Is there a bond in the 12oδ state of LiH³⁺?

An electron in ℝ³ has H = −½Δ − 3/r_A − 1/r_B in atomic units, with A and B fixed R apart. In ξ = (r_A+r_B)/R and η = (r_B−r_A)/R, the level that becomes 12o in the united atom, 12oδ, has axial angular momentum m = 2, no node in ξ and 9 nodes in η. With its energy E(R), does W = E + 3/R have a well, or dip under its limit at infinite R?

Bounds are rounded outwards (lower ones down, upper ones up), with the well's depth rounded down and distances after "good to" up. The percentage comes from the printed numbers.

The levels 3dδ, 4fδ, … differ only in η nodes and never cross. At large R the first 9 go to A's n = 3 to 10 and B's n = 3, so 12oδ ends at −9/242 on A, with n = 11 and parabolic numbers n₁ = 0, n₂ = 8. There W ≈ −0.03719 + 2/R − 44/R² − 5324/(3R³) (uncertified), which repels at long range through the charges 1 and 2 of the fragments.

With E = −2p²/R², 2r_Ar_B(H−E) is the sum of X = −∂(ξ²−1)∂ + 4/(ξ²−1) + p²(ξ²−1) − 4Rξ on ξ > 1 and Y = −∂(1−η²)∂ + 4/(1−η²) + p²(1−η²) − 2Rη on |η| < 1. X's lowest eigenvalue α and Y's tenth β grow with p and cancel at the level, so 12oδ lies above a trial energy exactly when α + β > 0 there. On Laguerre and Legendre series, X and Y are diagonal plus a sum of squares. Dropping the squares beyond a cut gives exact floors under α and β, and zeroing the coefficients beyond it gives ceilings.
An uncertified scan of the curve suggests three distances, and their energies the trial value W = −0.0321, where p² = 1.5R + 0.01605R²:
R = 120, p² ≈ 411.12: α ≥ −395.3 and β ≥ 397.6, so α + β ≥ 2.3.
R = 140, p² ≈ 524.58: α ≤ −460.3 and β ≤ 460.0, so α + β ≤ −0.3.
R = 160, p² ≈ 650.88: α ≥ −525.5 and β ≥ 526.1, so α + β ≥ 0.6.
So W is under −0.0321 at 140 but above it at 120 and 160, and has a minimum between. Shorter cuts at N Laguerre and L Legendre terms show how many that takes:
N | L | W(120) ≥ | W(140) ≤ | W(160) ≥ | well? | time
2 | 17 | −0.07094 | −0.02334 | −0.15498 | undecided | 8 ms
2 | 19 | −0.05658 | −0.02569 | −0.10545 | undecided | 8 ms
2 | 21 | −0.04408 | −0.02831 | −0.07765 | undecided | 10 ms
2 | 24 | −0.03595 | −0.03141 | −0.05231 | undecided | 10 ms
3 | 27 | −0.03188 | −0.03219 | −0.03199 | yes | 10 ms
4 | 30 | −0.03175 | −0.03219 | −0.03196 | yes | 10 ms

Closer triples narrow it. W(130) is at least 8.0×10⁻⁵ under W(128) and 3.6×10⁻⁵ under W(132). W(129.4) is at least 1.0×10⁻⁵ under W(129.2) and 1.6×10⁻⁶ under W(129.6). W(129.44) is at least 6.1×10⁻⁸ under W(129.42) and 6.8×10⁻⁸ under W(129.46). So a minimum lies within 0.02 of 129.44, where W ≤ −0.032366.

Here are more enclosures along 12oδ. The kinetic energy T, and W's slope, which the virial theorem gives as −(W+T)/R from unrounded values, are uncertified.
R | E | W + 9/242 | T | slope
78 | [−0.06679, −0.06678] | [0.00886, 0.00888] | 0.0473 | −0.00024
100 | [−0.06056, −0.06055] | [0.00663, 0.00665] | 0.0352 | −4.6×10⁻⁵
130 | [−0.05544, −0.05543] | [0.00482, 0.00484] | 0.0299 | 1.9×10⁻⁵
160 | [−0.05071, −0.05070] | [0.00523, 0.00525] | 0.0305 | 9.3×10⁻⁶
210 | [−0.04594, −0.04593] | [0.00553, 0.00555] | 0.0308 | 3.9×10⁻⁶
319 | [−0.04083, −0.04082] | [0.00576, 0.00578] | 0.0311 | 1.1×10⁻⁶

To cover the gaps between these points, note that the product RE falls as R grows, with slope −T. So a floor under E at R keeps W ≥ −0.0332 inwards as far as (RE + 3)/(−0.0332):
E(319) ≥ −0.0409 gives RW ≥ −10.0471, good to 303.
E(303) ≥ −0.0414 gives RW ≥ −9.5442, good to 288.
E(288) ≥ −0.0419 gives RW ≥ −9.0672, good to 274.
E(274) ≥ −0.0425 gives RW ≥ −8.645, good to 261.
E(261) ≥ −0.0431 gives RW ≥ −8.2491, good to 249.
E(249) ≥ −0.0436 gives RW ≥ −7.8564, good to 237.
E(237) ≥ −0.0443 gives RW ≥ −7.4991, good to 226.
E(226) ≥ −0.0449 gives RW ≥ −7.1474, good to 216.
E(216) ≥ −0.0456 gives RW ≥ −6.8496, good to 206.4.
E(206.4) ≥ −0.0463 gives RW ≥ −6.55632, good to 197.5.
In all, 34 steps reach 0, the shortest 3.3 long at R = 129. W ≥ −0.0325 takes 70 steps (1.0 s). W ≥ −0.03239 takes 105 steps (1.5 s).

So the least W for R ≤ 319 is in [−0.03239, −0.032366], a gap of 2.5% of the depth 0.000942 that comes next. Leaving the well outwards costs at least 0.000942 hartree, as W(319) ≥ −0.031424. Its bottom is at least 0.0048 above −9/242, so this well is only metastable.